Four electrons in a double well, in one dimension

Four electrons (ħ = m = 1) move in the continuum on the whole line, in the potential v(x) = −6.5 exp(−(x + 1.5)²/0.5625) − 6.5 exp(−(x − 1.5)²/0.5625). They have the softened Coulomb repulsion w(r) = 2/√(r² + 0.25). E is the lowest singlet.

Bounds, including those on v, orbital energies and Onsager's cost, are rounded outwards (lower ones down, upper ones up). Gaps and the percentage recovered come from the printed numbers.

Cutting the line at ±6 with Neumann conditions can only lower E, and v ≥ −0.001 outside. With one, two, three or four electrons out there, their repulsion dropped and the rest bounded as below, the energy is at least −8.967 − 0.001 = −8.968, −8.189 − 2 × 0.001 = −8.191, −4.439 − 3 × 0.001 = −4.442 or −4 × 0.001 = −0.004. So a lower bound for |x| < 6 holds on the whole line, up to −8.968.

Inside the cuts, orbitals 1 to 8 have energies of at least −4.439, −4.426, −1.243, −0.994, 0.053, 0.088, 0.403, 0.688. Dropping w gives E ≥ −2 × 4.439 − 2 × 4.426 = −17.730.

Onsager: w is positive definite, so the four electrons with countercharges 1.5 and 1.5 at −1.5 and 1.5 have energy ≥ 0, self-terms included. In place of their repulsion, v gains 1.5w(|x + 1.5|) + 1.5w(|x − 1.5|), at a cost of ½(4 + 1.5² + 1.5²)w(0) + 2.25w(3) ≤ 18.480. The new levels inside the cuts give E ≥ 2 × 1.395 + 2 × 1.397 − 18.480 = −12.896, recovering 55% of w's effect (about 8.71).

A preliminary trial state gives E ≤ −8.99. Bazley's inequality w ≥ P[P(w + c)⁻¹P]⁻¹P − c holds for any projection P and shift c > 0. If P keeps the orbital products with energy under the cutoff −8.99 + 6c, all others stay at or above −8.99, and a finite matrix gives the bound. Projected singly, the pairs in the orbitals (1,1,2,2), even or odd under exchange, would trade means for harmonic means:
pair | number | ⟨w⟩ | 1/⟨1/(w + 0.2)⟩ − 0.2
(1,1) even | 1 | 1.885 | 1.149
(1,2) odd | 3 | 1.888 − 1.208 ≈ 0.680 | 0.662
(1,2) even | 1 | 1.888 + 1.208 ≈ 3.096 | 2.876
(2,2) even | 1 | 1.892 | 1.145
First order is about −17.730 + 1.885 + 3 × 0.680 + 3.096 + 1.892 ≈ −8.817. The cutoff −7.79 keeps 120 singlets and gives −9.096. The best trial state's main configurations in the first eight orbitals have these uncertified weights.
orbitals | energy | in that matrix's lowest state | in the best trial state (hard-wall orbitals)
(1,1,2,2) | −2 × 4.439 − 2 × 4.426 = −17.730 | 0.9587 | 0.9523
(1,1,2,4) | −2 × 4.439 − 4.426 − 0.994 = −14.298 | 0.0105 | 0.0104
(1,2,2,5) | −4.439 − 2 × 4.426 + 0.053 = −13.238 | 0.0025 | 0.0073
(1,2,2,3) | −4.439 − 2 × 4.426 − 1.243 = −14.534 | 0.0065 | 0.0061
(1,2,3,4) | −4.439 − 4.426 − 1.243 − 0.994 = −11.102 | 0.0032 | 0.0041
(1,2,2,7) | −4.439 − 2 × 4.426 + 0.403 = −12.888 | 0.0065 | 0.0040
(1,1,2,8) | −2 × 4.439 − 4.426 + 0.688 = −12.616 | 0.0028 | 0.0037
all others | – | 0.0093 | 0.0121

Rayleigh–Ritz with walls at ±6 gives upper bounds, and gaps are relative to w's effect, 8.71.
c | cutoff | Neumann states | lower | upper | gap | time
0.2 | −7.79 | 120 | −9.096 | −9.004 | 1.1% | 0.17 s
0.7 | −4.79 | 343 | −9.058 | −9.014 | 0.51% | 0.35 s
1.5 | 0.01 | 1281 | −9.035 | −9.020 | 0.17% | 1.8 s
So −9.035 ≤ E ≤ −9.020. The trial state has ⟨Σw⟩ ≈ 8.46 and largest natural occupations 1.988, 1.988, 0.012, 0.011, with 2.00 and 2.00 electrons nearest to x = −1.5 and 1.5.

Other repulsions give:
w | E
0.2/√(r² + 0.25) | [−16.83919, −16.83833]
0.5/√(r² + 0.25) | [−15.5142, −15.5107]
1/√(r² + 0.25) | [−13.331, −13.317]
3/√(r² + 0.25) | [−7.86, −4.87]